Ground state of 25 particles with the Coulomb repulsion 1/r in a 3D harmonic trap

25 identical classical particles move in 3 dimensions, each with the energy U = ρ²/2 at distance ρ from the centre. Each of the 300 pairs adds v = 1/r, with r the straight-line distance. Enclose the lowest energy E₀ over all configurations.

Bounds are rounded outwards (lower ones down, upper ones up). Gaps come from the printed bounds, and shares of the gap are rounded so that they add up.

The tangent in r² at r = 2.93 gives v ≥ 0.51194 − 0.019878r² (rounded outwards). As Σ_pairs r² ≤ 25 Σρ², each particle is left with U − 0.49695ρ² ≥ 0, and E₀ ≥ 153.5.

The best of 600 numerical descents (point group D3), with its particles grouped by ρ, and with distances and energies from the unrounded positions:
particles | ρ | nearest r | ΣU | Σv within
2 | 0.663 | 1.326 | 0.440 | 0.754
23 | 2.17 to 2.29 | 1.54 to 1.63 | 56.365 | 92.134
Pairs between rows add 20.722. The total, verified and rounded up, gives E₀ ≤ 170.415.

Let K(x, x′) = Σ_m K_m(ρ, ρ′) P_m(cos γ), with Legendre polynomials of the angle γ at the centre. If each K_m is a positive semidefinite form in a few functions of ρ, then Σ_ij K, with i = j included, is a sum of squares. Subtracting it and sharing the one-body terms among the pairs gives E₀ ≥ 300 min [v − 2K(x, x′) + W(x) + W(x′)] with W = [U − K(x, x)]/24. With functions adapted to the trial configuration above, a semidefinite program picks K at sampled positions, and the minimum is then bounded rigorously on small cells, and far out by the growth of U. Its dual, the relaxed optimum, is a pair distribution that no configuration need have. The table gives its (uncertified) particle count and mean ρ in zones cut midway between the rows above. Gaps are relative to 25a|v′(a)| = 15.5, with a = 1.61 the median nearest distance.
functions for m = 0, 1, … | relaxed optimum | lower bound | gap | seconds
3 1 1 1 | 1.53 at 1, 23.47 at 2 | 163.61 | 44% | 6.0
4 2 2 1 1 1 | 0.45 at 0.21, 24.55 at 2.09 | 168.70 | 11% | 5.9
5 3 3 2 2 1 1 | 1.34 at 0.34, 23.66 at 2.18 | 170.137 | 1.8% | 7.5
6 4 3 3 2 2 2 1 1 1 | 2.2 at 0.73, 22.8 at 2.22 | 170.290 | 0.81% | 7.1
6 5 4 4 3 3 3 2 2 1 1 1 1 | 2.1 at 0.69, 22.9 at 2.22 | 170.313 | 0.66% | 7.6

A harmonic costs nothing on a thin shell where its own sum vanishes. On the trial's largest row, the unrounded angles give Σ_ij P_m(cos γ) = 0, 0.13, 0.04, 0.2, 0.17, 0.47, 5, 70.31, 78.89, 14.17, 3.48, 1.89 for m = 1 to 12. Of the best kernel's gap of 0.102 (with shares from unrounded values), 33% is the trial's Σ_ij K, led by m = 7 (9%), m = 4 (8%), m = 10 (4%) and m = 6 (4%). Passing from sampled positions to whole cells loses 15%, and the rest is pairs above the minimum.

The number n of particles with ρ < 1.4375 is 2 in the trial and 2.1 in the best kernel's relaxed optimum. Once n is fixed, pairs with two, one or no particles there can have separate minima. For n = 2 a new kernel gives 1 × 0.559929 + 46 × 0.567795 + 253 × 0.567761 ≥ 170.322. One more kernel is made for n = 0 to 1 together and one for n = 3 to 25 together (26 s in all), and each n takes the best bound from any kernel, the earlier ones included:
n | E, at least
0 | 170.530
1 | 170.418
2 | 170.322
3 | 170.351
4 | 170.411
5 to 25 | 170.475
Bounds above 170.415 rule out all but n = 2 to 4 for a ground state. In all, 170.322 ≤ E₀ ≤ 170.415, a gap of 0.60% against the tangent's 109%.